Casimir bounds for Mn₈ as an 8-site fragment of the square lattice

Sites 1, 3, 5, 7 are Mn³⁺ (s = 2); sites 2, 4, 6, 8 are Mn⁴⁺ (s = 3/2). H = Σ J Sᵢ·Sⱼ over 9 bonds (model values, cm⁻¹):
J = 40 on 1–2, 2–3, 3–4, 4–5, 6–7, 7–8
J = 20 on 2–6, 4–8
J = 10 on 3–7
Bound E₀, the lowest of its 160,000 energies, by splitting H into solvable pieces.

Bounds, including those in the coupled state's steps, are rounded outwards (lower ones down, upper ones up). Gaps, the slack and its shares come from the printed numbers.

If H is a sum of pieces, E₀ is at least the sum of their lowest eigenvalues. S(A) sums the spins on the sites A, so S(A)² = Σ s(s+1) + 2Σ Sᵢ·Sⱼ. Two such spins of sizes a and b, coupled to c (written a ⊗ b → c), have S(A)·S(B) = [c(c+1) − a(a+1) − b(b+1)]/2. Images are under (1 5)(2 4)(6 8).

Minimizing each bond, E₀ ≥ −6×40×(3/2)×(2 + 1) − 2×20×(3/2)×(3/2 + 1) − 10×2×(2 + 1) = −1290. That would need S₂·S(1,3,6) = −2×4.5 − 3.75 = −12.75, below its minimum −9.75.

A star is a site with some of its neighbours. A linear program shares the couplings among stars:
  20 S₂·S(1,3,6) ≥ −20×(3/2)×(11/2 + 1) = −195; likewise S₄·S(3,5,8)
  10 S₇·S(3,6,8) ≥ −10×2×(5 + 1) = −120
  20 S₂·S(1,3) ≥ −20×(3/2)×(4 + 1) = −150; likewise S₄·S(3,5)
  30 S₇·S(6,8) ≥ −30×2×(3 + 1) = −240
Pairs in several pieces get their full J: 2×20 = 40 on 1–2, 2–3; 30 + 10 = 40 on 6–7 (and pairs equivalent by symmetry). So E₀ ≥ −2×195 − 120 − 2×150 − 240 = −1050. Bicliques such as S(2,7)·S(3,6) gain nothing.

Any state's mean energy bounds E₀ from above. A collinear state with 2, 4, 7 down satisfies every bond and gives −6×120 − 2×45 − 40 = −850. In a coupled state Sᵢ acts as gᵢS(A) (projection theorem), with g = 1 at first. Joining A to B adds the energy K times the product S(A)·S(B), where K = Σ J gᵢgⱼ over the bonds between them:
  Align S(3,5,8) to 11/2: g = 3/11 for s = 3/2 and 4/11 for s = 2.
  S(3,5,8) with S₄, 11/2 ⊗ 3/2 → 4: product (20 − 35.75 − 3.75)/2 = −9.75, K = 2×40×(4/11) + 20×(3/11) = 380/11, energy −3705/11; g scales by (35.75 − 9.75)/20 = 13/10 and −3/10.
  S(3,4,5,8) with S₆, 4 ⊗ 3/2 → 11/2: product (35.75 − 20 − 3.75)/2 = 6, K = 0, energy 0; g scales by (20 + 6)/35.75 = 8/11 and 3/11.
  S(3,4,5,6,8) with S₇, 11/2 ⊗ 2 → 7/2: product (15.75 − 35.75 − 6)/2 = −13, K = 10×(208/605) + 40×(3/11) + 40×(156/605) = 2984/121, energy < −320.59; g scales by (35.75 − 13)/15.75 = 13/9 and −4/9.
  S₁ with S(3…8), 2 ⊗ 7/2 → 11/2: product (35.75 − 6 − 15.75)/2 = 7, K = 0, energy 0; g scales by (6 + 7)/35.75 = 4/11 and 7/11.
  S(1,3…8) with S₂, 11/2 ⊗ 3/2 → 4: product (20 − 35.75 − 3.75)/2 = −9.75, K = 40×(4/11) + 40×(18928/59895) + 20×(91/363) > 32.200, energy < −313.95.
So E₀ ≤ −3705/11 − 320.59 − 313.95 < −971.3, with S = 4.

method | certified E₀ | relative gap to −1010.6
9 bonds | ≥ −1290.0 | 28%
+ 18 stars | ≥ −1050.0 | 3.9%
+ 2 bicliques | ≥ −1050.0 | 3.9%
+ mixtures of S(A)², S(B)², S(A)·S(B) (0.2 s) | ≥ −1050.0 | 3.9%
SDP, ⟨O†O⟩ ≥ 0 for O linear in the spins (16 moments, <0.1 s) | ≥ −1348.5 | 33%
SDP, O quadratic (230 moments, 0.1 s) | ≥ −1013.0 | 0.24%
collinear | ≤ −850.0 | 16%
coupled | ≤ −971.3 | 3.9%
matrix-product state (77 multiplets kept, S = 4, 1 s) | ≤ −1010.6 | 0

Uncertified ⟨Sᵢ·Sⱼ⟩, averaged over images, in the matrix-product state (coupled state in brackets): −3.75 (−3.55) on 1–2, −3.48 (−3.31) on 2–3, −2.17 (−2.55) on 2–6, −3.71 (−4.47) on 3–7, −3.85 (−3.45) on 6–7. The last split's slack, −1010.6 + 1050 = 39.4, divides among its pieces by how far their means in that state (from unrounded correlations) exceed their minima:
piece | mean | minimum | share with images
20 S₂·S(1,3,6) | −188.1 | −195 | 35%
20 S₂·S(1,3) | −144.7 | −150 | 27%
30 S₇·S(6,8) | −231.0 | −240 | 23%
10 S₇·S(3,6,8) | −114.1 | −120 | 15%